Bounds on ground-state correlations in the Hubbard model on a chain with triangles and five sites per cell at n = 1/2

Spin-½ electrons move on an infinite one-dimensional lattice with sites A, B, C, D and E in each cell. Each cell's bonds, with the far end's cell offset in brackets, are of three types:
  α: A–B, A–D, B–D
  β: A–E, B–E, D–E, C–A(1), C–B(1), C–D(1)
  γ: C–E
Each site has four bonds.

  H = −Σ_bonds t T_ij + Σ_sites U d_i,

with T_ij = Σ_σ (c†_iσ c_jσ + h.c.), n_i = n_i↑ + n_i↓ and d_i = n_i↑ n_i↓. Here t = 1 and U = 5. There are n = 1/2 electrons per site, or 5/2 per cell, and e is the ground-state energy per site. What can be proved about ⟨d(C0)⟩ and ⟨T(A0,B0)⟩ and about other local means, in any ground state averaged over the translations and point symmetries of H? Sites are named by position, so B1 is site B of cell 1.

Bounds and proved ranges are rounded outwards (lower ends down, upper ends up). Percentages and ratios come from the printed numbers.

Averaging also over spin rotations changes none of the means bounded here. The state's expectation values (moments) have the given density, and obey four more kinds of constraint. Minimizing and maximizing a mean over all symmetric moments that do so is a semidefinite program, whose dual certifies the range.

Positivity: ⟨O†O⟩ ≥ 0 for every O on one bond, and for all linear combinations of the following. Operators are taken from windows: those of radius 0 to 5, counted in bonds, around the site C0 hold 1, 5, 9, 11, 15 and 19 sites. The largest supplies c_i; b_i. That of radius 1 supplies S_i; {n_i, n_i²}; c_i c_i; c†_i c_j; c_i c_j; ñ_i c_j; S_i c_j; c†_i c_j c_j; S_i S_j; c†_i c_j c_k. Here a pair i, j is a bond; a triple i, j, k is any three connected sites; ñ_i = n_i − 1; b_iσ = (2n_i,−σ − 1)c_iσ; S is the spin. Adjoints and all spin components are included. Positivity is also imposed for all O on the sites A0 B0 D0, A0 B0 E0, C0 A1 E1 and A0 C0 E0. These involve 831 moments and give e ≥ −1.3890.

Energy: a ground state lies below every trial state. Uncorrelated sites, filled at random so as to minimize just the on-site terms, have energy 0. A Hartree–Fock state (local spins up to 0.15, a net spin of 0.05 per site) gives e ≤ −1.2781. Matrix-product states of bond dimension 16, 40 and 100 give e ≤ −1.3631, −1.3656 and −1.3660. So the moments' energy is held below −1.3660.

Stationarity: ⟨[H, O]⟩ = 0 for every number-conserving O. A search among O of low degree gave 47 independent equations with no new moments, raising the bound to −1.3874. Of five simple examples, the three most violated without stationarity follow. We write P_ij = c†_i↑ c†_i↓ c_j↓ c_j↑ + h.c., X_ij = Σ_σ (c†_iσ c_jσ + h.c.) n_i,−σ, Y_ij = Σ_σ (c†_iσ c_jσ + h.c.)(n_i,−σ − n_j,−σ)², S_ij = ½ c†_i σ c_j + h.c. (σ being the Pauli matrices) and R_kij = c†_k↑ c†_k↓ (c_i↓ c_j↑ + c_j↓ c_i↑) + h.c.
O = Σ_σ n_i,−σ c†_iσ c_jσ − h.c., with i = E1, j = A1, gives after merging equivalent terms
  4⟨d(C1)⟩ − ⟨n(A1) n(E1)⟩ + 4⟨S(A1)·S(E1)⟩ + 2⟨P(A1,E1)⟩ − 2.5⟨X(A1,E1)⟩ + 4.5⟨X(E1,A1)⟩ + 2.5⟨Y(A1,E1)⟩ + ⟨X(C0,E1)⟩ − ⟨n(E1) T(A1,B1)⟩ + 4⟨S(E1)·S(A1,B1)⟩ + 2⟨R(E1,A1,B1)⟩ − 0.5⟨n(E1) T(A1,C1)⟩ + 2⟨S(E1)·S(A1,C1)⟩ + ⟨R(E1,A1,C1)⟩ = 0.
From the best trial state's unrounded means these terms are about 0.12, −0.20, −0.25, 0.06, −0.30, 0.68, 0.63, 0.05, −0.40, −0.50, 0.20, 0.03, −0.20 and 0.08, which cancel to two decimals. Without stationarity, the moments found at the lowest and highest ⟨d(C0)⟩ make it −0.75 and 0.68.
O = Σ_σ c†_iσ c_jσ − h.c., with i = E1, j = A1, gives after merging equivalent terms
  −2⟨n(A1)⟩ + 2⟨n(C1)⟩ − 2⟨T(A1,B1)⟩ − ⟨T(A1,C1)⟩ + 2⟨T(A1,E1)⟩ − 5⟨X(A1,E1)⟩ + 5⟨X(E1,A1)⟩ + ⟨T(C0,E1)⟩ = 0.
From the best trial state's unrounded means these terms are about −0.92, 1.12, −1.77, −0.09, 1.40, −0.60, 0.76 and 0.10, which cancel to two decimals. Without stationarity, the moments found at the lowest and highest ⟨d(C0)⟩ make it −0.69 and 0.69.
O = Σ_σ n_i,−σ c†_iσ c_jσ − h.c., with i = E0, j = C0, gives after merging equivalent terms
  4⟨d(C0)⟩ + 3⟨X(C0,A0)⟩ − ⟨n(C0) n(E0)⟩ + 4⟨S(C0)·S(E0)⟩ + 2⟨P(C0,E0)⟩ + 2.5⟨Y(C0,E0)⟩ − 1.5⟨n(E0) T(A0,C0)⟩ + 6⟨S(E0)·S(A0,C0)⟩ + 3⟨R(E0,A0,C0)⟩ = 0.
From the best trial state's unrounded means these terms are about 0.11980, 0.07530, −0.25649, −0.17424, 0.03588, 0.48990, 0.07605, −0.61020 and 0.24375, with sum −0.00025. Without stationarity, the moments found at the lowest and highest ⟨d(C0)⟩ make it −0.34 and 0.47.

Stability: the state is a ground state of H − μN for some chemical potential μ, so ⟨O†[H − μN, O]⟩ ≥ 0. This is imposed for linear combinations of one-site operators from the window of radius 1. Since μ is unknown, they have to conserve N. For Hermitian O it is the sum rule ⟨[O, [H, O]]⟩ ≥ 0:
  O = d(C0) gives ⟨X(C0,E0)⟩ + 3⟨X(C0,A1)⟩ ≥ 0;
  O = n(C0) gives ⟨T(C0,E0)⟩ + 3⟨T(C0,A1)⟩ ≥ 0.

The table has the proved ranges as constraints are added, and then as some are weakened again.
constraints | ⟨d(C0)⟩ | ⟨T(A0,B0)⟩ | seconds
single bonds and energy | 0.0000 to 0.2202 | −0.064 to 1.485 | <0.1
positivity and energy | 0.0074 to 0.0560 | 0.758 to 0.988 | 11
+ stationarity | 0.0229 to 0.0401 | 0.839 to 0.901 | 9
+ stability | 0.0229 to 0.0401 | 0.839 to 0.901 | 9
all four, with the mean-field ceiling −1.2781 | 0.0150 to 0.0714 | 0.714 to 0.944 | 9
no energy ceiling | 0.0000 to 0.4222 | −0.244 to 0.974 | 8
no energy ceiling and no stability | 0.0000 to 0.5636 | −0.752 to 0.974 | 8
For ⟨d(C0)⟩, stationarity narrows the range by 65%. With no ceiling it is 25 times as wide, and there stability cuts 25% of the range. For ⟨T(A0,B0)⟩, stationarity narrows the range by 73%. With no ceiling it is 20 times as wide, and there stability cuts 29% of the range.

With all constraints, the proved ranges are these, beside uncertified values.
mean | bonds apart | proved range | best trial state | mean field
⟨n(C0)⟩ | 0 | 0.537 to 0.582 | 0.558 | 0.557
⟨n(A0)⟩ | 0 | 0.445 to 0.476 | 0.461 | 0.462
⟨d(C0)⟩ | 0 | 0.0229 to 0.0401 | 0.0299 | 0.0537
⟨d(A0)⟩ | 0 | 0.0225 to 0.0297 | 0.0245 | 0.0531
⟨T(A0,B0)⟩ | 1 | 0.839 to 0.901 | 0.886 | 0.925
⟨T(C0,E0)⟩ | 1 | 0.549 to 0.746 | 0.636 | 0.609
⟨T(C0,A1)⟩ | 1 | 0.680 to 0.718 | 0.701 | 0.724
⟨T(E0,A1)⟩ | 2 | 0.027 to 0.151 | 0.087 | 0.061
⟨S(A0)·S(B0)⟩ | 1 | −0.102 to −0.078 | −0.095 | −0.080
⟨S(C0)·S(A1)⟩ | 1 | −0.078 to −0.054 | −0.063 | −0.052
⟨S(C0)·S(E0)⟩ | 1 | −0.124 to 0.027 | −0.044 | −0.005
⟨S(E0)·S(A1)⟩ | 2 | −0.062 to 0.025 | −0.0001 | −0.003
⟨n(A0) n(B0)⟩ | 1 | 0.113 to 0.155 | 0.127 | 0.106
⟨n(C0) n(A1)⟩ | 1 | 0.185 to 0.219 | 0.203 | 0.192
⟨n(C0) n(E0)⟩ | 1 | 0.174 to 0.338 | 0.256 | 0.240
⟨P(C0,E0)⟩ | 1 | −0.017 to 0.044 | 0.018 | 0.022

The sign of the spin correlation is antiferromagnetic for ⟨S(A0)·S(B0)⟩ and ⟨S(C0)·S(A1)⟩, and left open for ⟨S(C0)·S(E0)⟩ and ⟨S(E0)·S(A1)⟩. The ranges prove, for instance, ⟨n(C0)⟩ > ⟨n(A0)⟩, ⟨T(A0,B0)⟩ > ⟨T(C0,E0)⟩, ⟨T(A0,B0)⟩ > ⟨T(C0,A1)⟩ and ⟨n(C0) n(A1)⟩ > ⟨n(A0) n(B0)⟩. They exclude the mean-field value of ⟨d(C0)⟩, ⟨d(A0)⟩, ⟨T(A0,B0)⟩, ⟨T(C0,A1)⟩, ⟨S(C0)·S(A1)⟩ and ⟨n(A0) n(B0)⟩. The energy itself is known to 1.6% of the 1.3660 gained over the uncorrelated sites: −1.3874 ≤ e ≤ −1.3660.